A donor in a parabolic dot

The confinement has ω_x = 0.25, ω_y = 0.5 and ω_z = 1. In effective atomic units and without spin, H = ½p² + 0.03125x² + 0.125y² + ½z² − 1/r. Enclose E, the lowest level with even parity under x → −x, odd parity under y → −y and odd parity under z → −z, in the 3D continuum.

Bounds, including intermediate ones, are rounded outwards (lower ones down, upper ones up). Gaps and percentages come from the printed numbers.

Expanded, H = H₀ − 1/r with H₀ = ½p² + 0.03125x² + 0.125y² + ½z². Its normal modes have Ω = 0.25 along x; Ω = 0.5 along y, with one quantum of 0.5 for the odd parity; Ω = 1 along z, with one quantum of 1 for the odd parity. So its spectrum in the sector starts at E₀ = 2.375.

Dropping the harmonic terms leaves the Coulomb level n = 3, so E ≥ −1/18. Giving 0.1p² to the attraction puts its level n = 3 at −(1/18)/0.2. Then H₀ − 0.1p² starts at 2.375·√0.8 ≥ 2.1242. Together, E ≥ 1.8464. From above, the trial function r² e^(−λr) with nℓ, abs(m) = 3d, 1 has ⟨H⟩ = 0.5λ² − (1/3)λ + 3.8125/λ², and λ = 1.8 gives E ≤ 2.1967.

To prove E ≥ ε, show that H − ε has no negative eigenvalue. For a share t of the kinetic energy, write H − ε = [t(p² + λ²)/2 − 1/r] + W. The bracket is diagonal in the Sturmians, which are Coulomb functions with the common exponent λ and ⟨1/r⟩ = 1. Its entries are tλn − 1, with n = radial nodes + ℓ + 1, so only the first few are negative. If W ≥ 0, then W ≥ WP(PWP)⁻¹PW for any projector P (Aronszajn), and with P on a few Sturmians that leaves a finite matrix. For one function φ, with w = ⟨s, Wφ⟩ on each Sturmian s, the determinant changes sign, so that one negative eigenvalue is lifted, if ⟨φ, Wφ⟩ + Σw²/(tλn − 1) < 0. Sturmians left out of a table have w = 0.

Take t = 0.1522, λ = 2 and ε = 1.881. Then H₀ − 0.0761p² starts at 2.375·√0.8478 ≥ 2.1868. That is at least ε + tλ²/2 = 2.1854, so W ≥ 0. For the single Sturmian φ with nℓ, abs(m) = 3d, 1,
  Wφ = [5.0868/r − 3.881 + 0.03125x² + 0.125y² + ½z²]φ.
The table has each operator's element between s and φ at λ = 1. By scaling, w is their sum with the weights −3.881/2 = −1.9405, 0.03125/2³ ≈ 0.0039063, 0.125/2³ = 0.015625 and 0.5/2³ = 0.0625, plus 5.0868 for s = φ.
s (nℓ, abs(m)) | overlap | x² | y² | z² | w | tλn − 1 | w²/(tλn − 1)
3d, 1 | 3 | 6 | 18 | 18 | 0.6950 | −0.0868 | −5.565
4d, 1 | −√6/2 | −3√6 | −9√6 | −9√6 | 0.6256 | 0.2176 | 1.799
5d, 1 | 0 | 6√21/7 | 18√21/7 | 18√21/7 | 0.9360 | 0.522 | 1.678
5g, 3 | 0 | 15√2/2 | −15√2/2 | 0 | −0.1243 | 0.522 | 0.02960
5g, 1 | 0 | −15√14/14 | −45√14/14 | 30√14/7 | 0.7987 | 0.522 | 1.222
6d, 1 | 0 | −3√14/14 | −9√14/14 | −9√14/14 | −0.1911 | 0.8264 | 0.04419
6g, 3 | 0 | −3√5/2 | 3√5/2 | 0 | 0.03931 | 0.8264 | 0.0019
6g, 1 | 0 | 3√35/14 | 9√35/14 | −6√35/7 | −0.2526 | 0.8264 | 0.07721
The last column and ⟨φ, Wφ⟩ = 0.6950 add up to −0.018 < 0. That lifts the bracket's only negative entry, so E ≥ 1.881.

Now P takes all Sturmians with n ≤ N. The upper bound is Rayleigh–Ritz's in the same shells, with its own λ, and both are checked in interval arithmetic.
N | functions | λ | t | lower | upper | gap/binding | seconds, given λ
3 | 1 | 2 | 0.1522 | 1.881 | 2.20 | 0.67 | 0.02
4 | 2 | 2.6 | 0.1063 | 1.885 | 2.09 | 0.43 | 0.01
5 | 5 | 2.1 | 0.14 | 1.8937 | 1.947 | 0.11 | 0.01
7 | 14 | 2.5 | 0.1099 | 1.8972 | 1.9073 | 0.021 | 0.02
9 | 30 | 2.5 | 0.1095 | 1.89901 | 1.90029 | 0.0027 | 0.03
12 | 70 | 3 | 0.08325 | 1.899351 | 1.899436 | 1.8e-4 | 0.06
16 | 168 | 4 | 0.05168 | 1.89937592 | 1.89937773 | 3.8e-6 | 0.3
22 | 440 | 4 | 0.05167 | 1.899376739 | 1.899376759 | 4.2e-8 | 1
The binding energy obeys 0.475623241 ≤ E₀ − E ≤ 0.475623261, and relative gaps use its lower end. The earlier lower bounds fall short of the best upper one by 411% (free atom), 11% (shared kinetic energy) and 3.9% (one-function projection). For a host like CdTe (mass 0.1, permittivity 10) the energy unit is 27.2 meV, so this level lies about 12.9 meV below E₀.

Keeping only the lowest angular momenta, at N = 12 and the same λ, with t searched afresh:
max ℓ | its weight in ψ at N = 22 (uncertified) | lower | upper
2 | 0.8867 | 1.887 | 2.05
4 | 0.1030 | 1.8976 | 1.921
6 | 0.0094 | 1.89908 | 1.9022
8 | 8.3e-4 | 1.899317 | 1.89974

The best Ritz function's moments (uncertified), with the first trial's in brackets, are ⟨1/r⟩ ≈ 0.500 (0.600), ⟨x²⟩ ≈ 1.36 (0.617), ⟨y²⟩ ≈ 2.57 (1.85) and ⟨z²⟩ ≈ 1.42 (1.85).

Varying a factor on the confining frequencies:
factor | E₀ | binding at least | at most
0.3 | 0.7125 | 0.27167 | 0.27170
0.7 | 1.6625 | 0.40192 | 0.40193
1 | 2.375 | 0.47562 | 0.47563
1.4 | 3.325 | 0.55830 | 0.55831

The sector's lowest level of H + gz² is concave in g, and its slope is the mean ⟨z²⟩. So the chords between lower bounds at ±g and E ≤ 1.899376759 enclose that mean.
g | lower at g | lower at −g | mean ≥ | ≤
0.009 | 1.912123741 | 1.886521864 | 1.416 | 1.429
0.0009 | 1.900656248 | 1.898096151 | 1.4216 | 1.4229
0.00009 | 1.899504740 | 1.899248729 | 1.42201 | 1.42256